Relaxation rate of a birth–death process with inflow

A count n = 0, 1, 2, … rises by one at rate b(n) = 16 (inflow) and falls by one at rate d(n) = 0.25n + 0.1n(n − 1) + 0.02n(n − 1)(n − 2) (decay + pairwise competition + three-body loss). Bound the generator's gap Δ, with no cut-off on n.

Bounds are rounded outwards (lower ones down, upper ones up), and the constant B in Hardy's inequality is rounded up. Percentages come from the printed bounds.

For any observable f, the differences f(n+1) − f(n) decay under a tridiagonal matrix whose row n is −d(n), a(n) = b(n) + d(n+1), −b(n+1). Constants drop out, so its lowest level is Δ. A positive trial vector with successive ratios v(n) gives Chen's Barta-type bound Δ ≥ inf κ(n), κ = a(n) − d(n)/v(n−1) − b(n+1)v(n).
With v = 1, κ = 0.06n² + 0.14n + 0.25, and runs 0.25, 0.45, 0.77, 1.21, 1.77, 2.45, …. Its least value is at n = 0, so Δ ≥ 1/4.

From π(n+1)/π(n) = b(n)/d(n+1), the equilibrium π runs 1.6×10⁻⁷, 0.000010, 0.00023, 0.0025, 0.015, 0.055, 0.127, 0.200, 0.223, 0.183, 0.113, 0.054, 0.020, 0.0061, …, with median 8. Hardy's inequality gives Δ ≥ 1/(4B), where B is the largest product of a tail's probability and the resistance Σ1/(πb) between it and the median. From the unrounded π, the largest on each side are 0.199 × 0.806 for n ≤ 6 and 0.195 × 0.622 for n ≥ 10. So Δ ≥ 1/(4 × 0.161) ≥ 1.55.

To force κ ≥ x, take p(n) = b(n+1)v(n) from the pivots p(n) = a(n) − x − b(n)d(n)/p(n−1):
n | b | d | a | p at x = 4.6, rounded down | at 4.7, up
0 | 16 | 0 | 16.25 | 11.65 | 11.55
1 | 16 | 0.25 | 16.7 | 11.75 | 11.66
2 | 16 | 0.7 | 17.47 | 11.91 | 11.81
3 | 16 | 1.47 | 18.68 | 12.1 | 11.99
4 | 16 | 2.68 | 20.45 | 12.3 | 12.18
5 | 16 | 4.45 | 22.9 | 12.51 | 12.36
6 | 16 | 6.9 | 26.15 | 12.72 | 12.52
7 | 16 | 10.15 | 30.32 | 12.95 | 12.65
8 | 16 | 14.32 | 35.53 | 13.23 | 12.72
9 | 16 | 19.53 | 41.9 | 13.68 | 12.64
10 | 16 | 25.9 | 49.55 | 14.65 | 12.07
11 | 16 | 33.55 | 58.6 | 17.35 | 9.427
12 | 16 | 42.6 | 69.17 | – | −7.832
As p(11) ≥ b(12), continue with v = 1. Then κ(12 + j) − 4.6 ≥ 0.06j² + 1.58j + 5.97 ≥ 0, so Δ ≥ 4.6. The pivot −7.832 shows that a finite block has a level at or below 4.7, so Δ ≤ 4.7.

The same two tests, with x optimized:
pivots kept | tail v | Δ ≥ | Δ ≤ | width over the best upper bound | seconds
2 | 1 | 0.446 | 14.5 | 302% | 0.03
5 | 1 | 1.67 | 10.2 | 183% | 0.04
7 | 1 | 2.86 | 7.64 | 103% | 0.03
10 | 1 | 4.34 | 5.27 | 20% | 0.03
12 | 1 | 4.624 | 4.756 | 2.8% | 0.04
15 | 1 | 4.65817 | 4.6597 | 0.033% | 0.04
17 | 1 | 4.65843 | 4.65847 | <0.001% | 0.05

So 4.65843 ≤ Δ ≤ 4.65847, a width of under 0.001% of the upper bound. Hardy reaches 33% of that bound, and v = 1 reaches 5.4%. The test function n has ⟨b⟩/Var n ≈ 16.0/3.18, about 1.08 times that bound (uncertified).